Cutting a 12-site piece of the triangular lattice into fragments: lower bounds in the Hubbard model

The sites, with one orbital each, lie on a triangular grid:

     1
   2   3   4
 5   6   7   8   9
          10  11
            12

The 21 nearest-neighbour bonds are 1–2–3–4, 5–6–7–8–9, 10–11–12, 1–3, 2–5, 2–6, 3–6, 3–7, 4–7, 4–8, 7–10, 8–10, 8–11, 9–11 and 10–12. The Hamiltonian is H = −t Σ hᵢⱼ + U Σ nᵢ↑nᵢ↓, where hᵢⱼ = Σσ (c†ᵢσ cⱼσ + h.c.) hops along a bond. Here t = 1 and U = 4, so energies are in units of t.

We bound E₀, the lowest energy of this finite lattice model with 12 electrons, using interacting pieces of at most six sites.

Bounds are rounded outwards (lower ones down, upper ones up, after a tiny safety margin that can shift even round values), unless marked “about”. Gaps and percentages come from the printed numbers.

From above, the best determinant found, which breaks spin symmetry with |n↑ − n↓| up to 0.79, gives −7.162 and a Lanczos vector of spin 0 over 853,776 determinants gives E₀ ≤ −8.886, with a hopping energy of −15.2. For a lower bound, put xᵢ = nᵢ − 1 and qᵢ = xᵢ²/2. Since Σxᵢ = 0, the on-site terms equal 4Σqᵢ, and any multiple μΣxᵢ can be subtracted. If H is cut into pieces, E₀ is at least the sum of their lowest eigenvalues, each taken over all electron numbers N and spins S (Anderson's bound).

Start with the bonds. Each term is shared equally among those of the 21 pieces that contain it. Here μ = 0. Like pieces share a row.

piece | how many | N, S | energy ≥
−h₁₂ + 2q₁ + q₂ | 6 | 2, 0 | −1.3861
−h₁₃ + 2q₁ + 0.8q₃ | 2 | 2, 0 | −1.4190
−h₂₃ + q₂ + 0.8q₃ | 6 | 2, 0 | −1.6001
−h₂₆ + q₂ + q₆ | 2 | 2, 0 | −1.5616
−h₃₄ + 0.8q₃ + (4/3)q₄ | 3 | 2, 0 | −1.5366
−h₃₇ + 0.8(q₃ + q₇) | 2 | 2, 0 | −1.6397

So E₀ ≥ −6×1.3861 − 2×1.4190 − 6×1.6001 − 2×1.5616 − 3×1.5366 − 2×1.6397 = −31.7676. The pieces' ground states disagree: ⟨q₃⟩ is 0.167 in {1, 3} but 0.201 in {3, 7} (the symmetry-averaged trial state has 0.144). Moving a little of a term to the piece where it contributes the higher energy raises the sum.

The next table tunes the shares, then adds a free-electron piece that spans the whole graph (its minimum is −Σ|one-electron levels|), and then lets overlapping pieces trade terms Sᵢ·Sⱼ, xᵢxⱼ and longer hops that cancel in the sum. Each entry has its own tuned μ. A piece that lies inside a larger one is dropped.

pieces | how many | sites in each | equal | tuned | free piece | trades | gap/hopping energy | seconds
bonds | 21 | 2 | −31.77 | −31.69 | −16.15 | −16.15 | 48% | 1.0
stars (a site and its neighbours) | 7 | 5–6 | −11.65 | −10.45 | −10.45 | −10.06 | 7.7% | 9.5
connected triples | 41 | 3 | −19.42 | −13.44 | −12.56 | −12.49 | 24% | 4.3
triangles | 10 | 3 | −15.27 | −13.72 | −12.57 | −12.55 | 24% | 0.5
connected sets of four | 74 | 4 | −18.51 | −11.40 | −11.38 | −11.07 | 14% | 36
fused triangles (joined in pairs where they share a bond) | 9 | 4 | −13.43 | −11.58 | −11.45 | −11.28 | 16% | 1.4

For the stars, the three steps remove 43%, 0% and 14% of the equal shares' gap. Without the free piece, the tuned bonds do worse than simply dropping U, which gives about −18.07.

Here is a whole certificate on the stars, with the shares from the column “tuned” rounded. Here μ = 0.35. Copies are images under the symmetry (1↔9, 2↔11, 3↔8, 5↔12, 6↔10). A piece's slack is its mean in the symmetry-averaged trial state less its bound.

piece | copies | N, S | energy ≥ | slack
−0.45h₁₂ − 0.7h₁₃ − 0.5h₂₃ − 0.1(h₂₆ + h₄₇ + h₆₇) − 0.4(h₃₄ + h₃₆) − 0.2h₃₇ + 2.3q₁ + 0.8q₂ + 2.45q₃ + 0.5q₄ + 0.45q₆ + 0.2q₇ − 0.4x₁ − 0.2(x₂ + x₃) + 0.1x₄ − 0.1x₇ | 2 | 6, 1 | −1.450 | 0.252
−0.55h₁₂ − 0.3h₁₃ − 0.4h₂₃ − 0.7h₂₅ − 0.6h₂₆ − 0.35h₃₆ − 0.5h₅₆ + 1.7q₁ + 2.65q₂ + 0.45q₃ + 2.45q₅ + 1.15q₆ + 0.05x₁ − 0.05x₂ − 0.1x₅ − 0.15x₆ | 2 | 4, 0 | −1.642 | 0.138
−0.1h₂₃ − 0.3(h₂₅ + h₂₆) − 0.15h₃₆ − 0.5h₅₆ − 0.2h₆₇ + 0.55q₂ + 0.05q₃ + 1.55q₅ + 1.5q₆ + 0.15q₇ − 0.1x₂ − 0.25x₅ − 0.2x₆ + 0.05x₇ | 2 | 5, 1/2 | −0.810 | 0.117
−0.6(h₃₄ + h₄₈) − 0.1(h₃₆ + h₈,₁₀) − 0.8(h₃₇ + h₄₇ + h₇₈) − 0.7(h₆₇ + h₇,₁₀) + 1.05(q₃ + q₈) + 3q₄ + 0.9(q₆ + q₁₀) + 3.3q₇ − 0.15(x₃ + x₈) − 0.55x₄ − 0.25x₇ | 1 | 6, 0 | −2.731 | 0.635

So E₀ ≥ −2×1.450 − 2×1.642 − 2×0.810 − 2.731 = −10.535. The slacks of all copies add up to 1.649, which is this certificate's gap, and 39% of that lies in the piece on {3, 4, 6, 7, 8, 10}. The best entry in the table of all the cuts gives −10.06 ≤ E₀ ≤ −8.886.